Sharing the field among bonds: the XYZ model in a field on a tree of six sites

Each site has a spin ½ with Pauli matrices X, Y, Z, and a string is a product of these. Enclose the lowest eigenvalue E₀ of
  (a) H = −3X₁X₂ + Z₁Z₂ − 2X₂X₃ + Y₂Y₃ + 2Z₂Z₃ − 3X₃X₄ + Z₃Z₄ − 2X₄X₅ + Y₄Y₅ + 2Z₄Z₅ − 2X₄X₆ + Y₄Y₆ + 2Z₄Z₆ − 2Z₁ − 4Z₂ − 4Z₃ − 6Z₄ − 2Z₅ − 2Z₆
  (b) H = −4X₁X₂ − 2Y₁Y₂ + 2Z₁Z₂ + 4X₂X₃ − Y₂Y₃ + Z₂Z₃ − 2X₃X₄ − Y₃Y₄ + Z₃Z₄ − 4X₄X₅ − Y₄Y₅ − 4X₄X₆ − Y₄Y₆ − Z₁ − 6Z₂ − 6Z₃ − 3Z₄ − 6Z₅ − 6Z₆
  (c) H = 2X₁X₂ − Z₁Z₂ + 4X₂X₃ − Y₂Y₃ + Z₂Z₃ + 4X₃X₄ − Y₃Y₄ + 2X₄X₅ − Y₄Y₅ + 2X₄X₆ − Y₄Y₆ − 3Z₁ − 8Z₂ − 4Z₃ − 8Z₄ − 4Z₅ − 4Z₆

Bounds are rounded outwards (lower ones down, upper ones up). Percentages come from the rounded numbers as printed.

(a) Giving each term its own lowest eigenvalue, E₀ ≥ −43. On one bond, ZZ = q = ±1 is conserved, so YY = −qXX and the second Z is q times the first. That leaves two anticommuting strings, so xXX + yYY + zZZ with fields −b and −b′ has the lowest level qz − √((x − qy)² + (b + qb′)²), listed below for q = 1 and then −1. Each site's field may be divided among its bonds so as to raise the total. Split H into the left sides of
  −3X₁X₂ + Z₁Z₂ − 2Z₁ − 2Z₂ ≥ min(1 − √(3² + 4²), −1 − √(3² + 0²)) = −4
  −2X₂X₃ + Y₂Y₃ + 2Z₂Z₃ − 2Z₂ − 2Z₃ ≥ min(2 − √(3² + 4²), −2 − √(1² + 0²)) = −3
  −3X₃X₄ + Z₃Z₄ − 2Z₃ − 2Z₄ ≥ −4
  −2X₄X₅ + Y₄Y₅ + 2Z₄Z₅ − 2Z₄ − 2Z₅ ≥ −3
  −2X₄X₆ + Y₄Y₆ + 2Z₄Z₆ − 2Z₄ − 2Z₆ ≥ −3
So E₀ ≥ −17.

Both values of q tie on every bond, as these fields are tuned to make a product state exact. With ⟨Z⟩ = 1/2 and ⟨X⟩ = √3/2 on every site, ⟨H⟩ = −12·(3/4) + 8·(1/4) − 20·(1/2) = −17. The bounds meet, so E₀ = −17.

(b) Term by term, E₀ ≥ −56. Split H into the left sides of
  −4X₁X₂ − 2Y₁Y₂ + 2Z₁Z₂ − Z₁ − (11/2)Z₂ ≥ min(2 − √(2² + (13/2)²), −2 − √(6² + (9/2)²)) = −19/2
  4X₂X₃ − Y₂Y₃ + Z₂Z₃ − (1/2)Z₂ − 3Z₃ ≥ min(1 − √(5² + (7/2)²), −1 − √(3² + (5/2)²)) = 1 − √149/2
  −2X₃X₄ − Y₃Y₄ + Z₃Z₄ − 3Z₃ − 2Z₄ ≥ min(1 − √(1² + 5²), −1 − √(3² + 1²)) = −1 − √10
  −4X₄X₅ − Y₄Y₅ − (1/2)Z₄ − 6Z₅ ≥ min(−√(3² + (13/2)²), −√(5² + (11/2)²)) = −√221/2
  −4X₄X₆ − Y₄Y₆ − (1/2)Z₄ − 6Z₆ ≥ −√221/2
So E₀ ≥ −19/2 − √10 − √149/2 − √221 ≥ −33.6317.

For an upper bound, start from the state with Z₁ = −1, Z₂ = Z₃ = Z₄ = Z₅ = Z₆ = 1. With c = cos θ and s = sin θ, U = exp(iθG/2) has U†PU = cP + i·sPG if P anticommutes with G. Apply U in turn for
  G = Y₁X₂, c₁ = 3/5, s₁ = 4/5
  G = X₂Y₃, c₂ = 12/13, s₂ = 5/13
  G = Y₄X₅, c₃ = 12/13, s₃ = −5/13
  G = X₄Y₆, c₄ = 12/13, s₄ = −5/13
Only products of the fixed strings have nonzero means in the starting state, so ⟨X₁X₂⟩ = s₁ = 4/5, ⟨Y₁Y₂⟩ = s₁c₂ = 48/65, ⟨Z₁Z₂⟩ = −c₂ = −12/13, ⟨X₂X₃⟩ = −s₂ = −5/13, ⟨Y₂Y₃⟩ = c₁s₂ = 3/13, ⟨Z₂Z₃⟩ = c₁ = 3/5, ⟨X₃X₄⟩ = ⟨Y₃Y₄⟩ = 0, ⟨Z₃Z₄⟩ = c₂c₃c₄ = 1728/2197, ⟨X₄X₅⟩ = −s₃ = 5/13, ⟨Y₄Y₅⟩ = s₃c₄ = −60/169, ⟨X₄X₆⟩ = −s₄ = 5/13, ⟨Y₄Y₆⟩ = c₃s₄ = −60/169, ⟨Z₁⟩ = −c₁ = −3/5, ⟨Z₂⟩ = c₁c₂ = 36/65, ⟨Z₃⟩ = c₂ = 12/13, ⟨Z₄⟩ = c₃c₄ = 144/169, ⟨Z₅⟩ = c₃ = 12/13, ⟨Z₆⟩ = c₄ = 12/13. This gives ⟨H⟩ = −4·(4/5) − 2·(48/65) + 2·(−12/13) + 4·(−5/13) − 3/13 + 3/5 + 1728/2197 − 4·(5/13) + 60/169 − 4·(5/13) + 60/169 + 3/5 − 6·(36/65) − 6·(12/13) − 3·(144/169) − 6·(12/13) − 6·(12/13) ≤ −31.1673.

Hence −33.6317 ≤ E₀ ≤ −31.1673, a gap of 7.9% of the trial energy's depth below the spectrum's mean (at 0). Numerically (uncertified) E₀ ≈ −31.4408, so the lower bound has 89% of the slack.

(c) Term by term, E₀ ≥ −51. Split H into the left sides of
  2X₁X₂ − Z₁Z₂ − 3Z₁ − (1/2)Z₂ ≥ min(−1 − √(2² + (7/2)²), 1 − √(2² + (5/2)²)) = −1 − √65/2
  4X₂X₃ − Y₂Y₃ + Z₂Z₃ − (15/2)Z₂ − Z₃ ≥ min(1 − √(5² + (17/2)²), −1 − √(3² + (13/2)²)) = 1 − √389/2
  4X₃X₄ − Y₃Y₄ − 3Z₃ − (11/2)Z₄ ≥ min(−√(5² + (17/2)²), −√(3² + (5/2)²)) = −√389/2
  2X₄X₅ − Y₄Y₅ − (3/2)Z₄ − 4Z₅ ≥ min(−√(3² + (11/2)²), −√(1² + (5/2)²)) = −√157/2
  2X₄X₆ − Y₄Y₆ − Z₄ − 4Z₆ ≥ min(−√(3² + 5²), −√(1² + 3²)) = −√34
So E₀ ≥ −√34 − √65/2 − √157/2 − √389 ≥ −35.8502.

For an upper bound, start from the state with Z₁ = Z₂ = Z₃ = Z₄ = Z₅ = Z₆ = 1. Apply U in turn for
  G = Y₃X₄, c₁ = 12/13, s₁ = 5/13
  G = Y₂X₃, c₂ = 12/13, s₂ = 5/13
  G = X₄Y₆, c₃ = 24/25, s₃ = 7/25
  G = X₄Y₅, c₄ = 24/25, s₄ = 7/25
Then ⟨X₁X₂⟩ = 0, ⟨Z₁Z₂⟩ = ⟨Z₂⟩ = c₂ = 12/13, ⟨X₂X₃⟩ = −s₂ = −5/13, ⟨Y₂Y₃⟩ = c₁s₂ = 60/169, ⟨Z₂Z₃⟩ = c₁ = 12/13, ⟨X₃X₄⟩ = −s₁ = −5/13, ⟨Y₃Y₄⟩ = s₁c₂c₃c₄ = 6912/21125, ⟨X₄X₅⟩ = −s₄ = −7/25, ⟨Y₄Y₅⟩ = c₁c₃s₄ = 2016/8125, ⟨X₄X₆⟩ = −s₃ = −7/25, ⟨Y₄Y₆⟩ = c₁s₃c₄ = 2016/8125, ⟨Z₁⟩ = 1, ⟨Z₃⟩ = c₁c₂ = 144/169, ⟨Z₄⟩ = c₁c₃c₄ = 6912/8125, ⟨Z₅⟩ = c₄ = 24/25, ⟨Z₆⟩ = c₃ = 24/25. This gives ⟨H⟩ = −12/13 + 4·(−5/13) − 60/169 + 12/13 + 4·(−5/13) − 6912/21125 + 2·(−7/25) − 2016/8125 + 2·(−7/25) − 2016/8125 − 3 − 8·(12/13) − 4·(144/169) − 8·(6912/8125) − 4·(24/25) − 4·(24/25) ≤ −33.6539.

Hence −35.8502 ≤ E₀ ≤ −33.6539, a gap of 6.5% of the trial energy's depth below the spectrum's mean (at 0). Numerically E₀ ≈ −33.9014, so the lower bound has 89% of the slack.